The order of the low levels of LiHe₂H⁶⁺ (75° rhombus, R = 1.25 bohr)

Two electrons move in the continuum around fixed nuclei: Li, He(1), H and He(2) go round a rhombus of side R, whose angle at Li is 75°, where R = 1.25. In atomic units Ĥ = h₁ + h₂ + 1/r₁₂, with h = −∇²/2 − 3/r_Li − 2/r_He(1) − 1/r_H − 2/r_He(2). Energies omit the nuclear repulsion, 2·2/1.25 + 2·6/1.25 + 4/1.522 + 3/1.983 ≈ 16.941. The point group is C2v, with Li at (0, 0, 0.74), He(1) at (0, 0.76, −0.25), H at (0, 0, −1.24) and He(2) at (0, −0.76, −0.25). Levels are numbered 1¹A₁, 2¹A₁, … in each sector. How much of their order can be proved?

Bounds are rounded outwards (lower ones down, upper ones up). Gaps come from the printed numbers.

The states of h below −1.59 are counted by the eigenvalues above 1 of its Birman–Schwinger kernel. Expanding that in 2024 Sturmians, with a bound on the rest, shows that eigenvalue number 29 is at most 0.96, so there are only 28: 12×a₁ + 7×b₂ + 6×b₁ + 3×a₂. Gaussian orbitals |i⟩ approximate those, and 2×b₁ + 5×a₁ + 3×b₂ + a₂ more allow for correlation. Bounds on their residuals prove h ≥ Σ eᵢ|i⟩⟨i| − 1.59(1 − P), where P projects on all 39. These are the main ones used below, with their radius about the centre of charge, their mean inverse distance from each kind of centre (which shows where they sit) and their e:

orbital | √⟨r²⟩ | ⟨1/r_Li⟩ | ⟨1/r_He(1)⟩ | ⟨1/r_H⟩ | e
1a₁ | 0.844 | 2.69 | 0.94 | 0.57 | −8.421
2a₁ | 0.986 | 1.32 | 1.30 | 0.92 | −6.405
1b₂ | 1.05 | 0.84 | 1.51 | 0.74 | −5.905
1b₁ | 1.25 | 0.92 | 0.80 | 0.62 | −4.397
3a₁ | 1.4 | 0.71 | 0.88 | 1.45 | −4.034
4a₁ | 1.7 | 0.87 | 0.71 | 0.51 | −3.675
2b₂ | 1.5 | 0.91 | 0.79 | 0.59 | −3.527

Without repulsion a configuration has its bare energy, the sum of its e. A state with an electron outside P is only known to lie above −8.421 − 1.59 = −10.011, a ceiling on every bound from these orbitals. Bazley's projection restores part of the repulsion: by Cauchy–Schwarz, 1/r₁₂ is at least the operator that is (Q r₁₂ Q)⁻¹ on a set Q of configurations and 0 elsewhere, so that replacement lowers every level. Here Q holds all 1521 products, and the true Ĥ in the same space gives upper bounds (28 s). Each gap is relative to the level's distance below the one-electron ion at −8.418.

level | leading configuration (uncertified) | its bare energy | lower | upper | gap
1¹A₁ | (1a₁)² 93% | −8.421 − 8.421 = −16.842 | −15.442 | −15.350 | 1.3%
1³A₁ | 1a₁ 2a₁ over 99% | −8.421 − 6.405 = −14.826 | −14.043 | −14.028 | 0.27%
2¹A₁ | 1a₁ 2a₁ 91% | −8.421 − 6.405 = −14.826 | −13.655 | −13.544 | 2.2%
1³B₂ | 1a₁ 1b₂ over 99% | −8.421 − 5.905 = −14.326 | −13.549 | −13.534 | 0.29%
1¹B₂ | 1a₁ 1b₂ 97% | −8.421 − 5.905 = −14.326 | −13.412 | −13.378 | 0.69%
1³B₁ | 1a₁ 1b₁ 98% | −8.421 − 4.397 = −12.818 | −12.046 | −12.028 | 0.50%
1¹B₁ | 1a₁ 1b₁ 96% | −8.421 − 4.397 = −12.818 | −11.946 | −11.907 | 1.1%
3¹A₁ | (2a₁)² 66% | −6.405 − 6.405 = −12.810 | −11.936 | −11.907 | 0.83%
2³A₁ | 1a₁ 3a₁ 98% | −8.421 − 4.034 = −12.455 | −11.835 | −11.819 | 0.47%
4¹A₁ | 1a₁ 3a₁ 68% | −8.421 − 4.034 = −12.455 | −11.735 | −11.680 | 1.7%
2³B₂ | 2a₁ 1b₂ 99% | −6.405 − 5.905 = −12.310 | −11.601 | −11.586 | 0.47%
3³A₁ | 1a₁ 4a₁ 97% | −8.421 − 3.675 = −12.096 | −11.413 | −11.397 | 0.54%
5¹A₁ | 1a₁ 4a₁ 93% | −8.421 − 3.675 = −12.096 | −11.332 | −11.292 | 1.4%
2¹B₂ | 2a₁ 1b₂ 51% | −6.405 − 5.905 = −12.310 | −11.271 | −11.212 | 2.1%
3³B₂ | 1a₁ 2b₂ 97% | −8.421 − 3.527 = −11.948 | −11.215 | −11.188 | 0.97%
3¹B₂ | 1a₁ 2b₂ 51% | −8.421 − 3.527 = −11.948 | −11.081 | −10.998 | 3.2%

The same calculation puts every other level at −10.907 or above, so exactly 9·1 + 7·3 = 30 states lie lower, counting each level's spin and spatial degeneracy. The proved order is 1¹A₁ < 1³A₁ < {2¹A₁, 1³B₂} < 1¹B₂ < 1³B₁ < {1¹B₁, 3¹A₁} < 2³A₁ < 4¹A₁ < 2³B₂ < 3³A₁ < 5¹A₁ < {2¹B₂, 3³B₂} < 3¹B₂, with overlapping enclosures in braces. Repulsion puts 5¹A₁ below 2¹B₂, although 1a₁ 4a₁ starts 0.214 above 2a₁ 1b₂.

Separate Temple–Lehmann bounds with correlated Gaussians narrow 1¹A₁ to [−15.3567572, −15.3566783], 1³A₁ to [−14.0290640, −14.0289744], 2¹A₁ to [−13.55507, −13.55439] and 1³B₂ to [−13.5351812, −13.5350925]. That sharpens the order to 1¹A₁ < 1³A₁ < 2¹A₁ < 1³B₂ < 1¹B₂ < 1³B₁ < {1¹B₁, 3¹A₁} < 2³A₁ < 4¹A₁ < 2³B₂ < 3³A₁ < 5¹A₁ < {2¹B₂, 3³B₂} < 3¹B₂.

Where one configuration makes up at least half of both a triplet and a singlet of the same symmetry, the best of these enclosures test Hund's rule. The means are those of the pure configuration in each spin:

configuration | levels | ⟨r₁₂⟩ | ⟨1/r₁₂⟩ | singlet − triplet | lower level
1a₁ 2a₁ | 1³A₁, 2¹A₁ | 1.39, 1.12 | 0.810, 1.29 | [0.4739044, 0.4746740] | triplet
1a₁ 1b₂ | 1³B₂, 1¹B₂ | 1.40, 1.23 | 0.802, 1.01 | [0.1230925, 0.1571812] | triplet
1a₁ 1b₁ | 1³B₁, 1¹B₁ | 1.42, 1.29 | 0.819, 0.991 | [0.082, 0.139] | triplet
1a₁ 3a₁ | 2³A₁, 4¹A₁ | 1.80, 1.78 | 0.648, 0.735 | [0.084, 0.155] | triplet
2a₁ 1b₂ | 2³B₂, 2¹B₂ | 1.53, 1.09 | 0.734, 1.27 | [0.315, 0.389] | triplet
1a₁ 4a₁ | 3³A₁, 5¹A₁ | 1.62, 1.56 | 0.733, 0.888 | [0.065, 0.121] | triplet
1a₁ 2b₂ | 3³B₂, 3¹B₂ | 1.51, 1.45 | 0.790, 0.925 | [0.107, 0.217] | triplet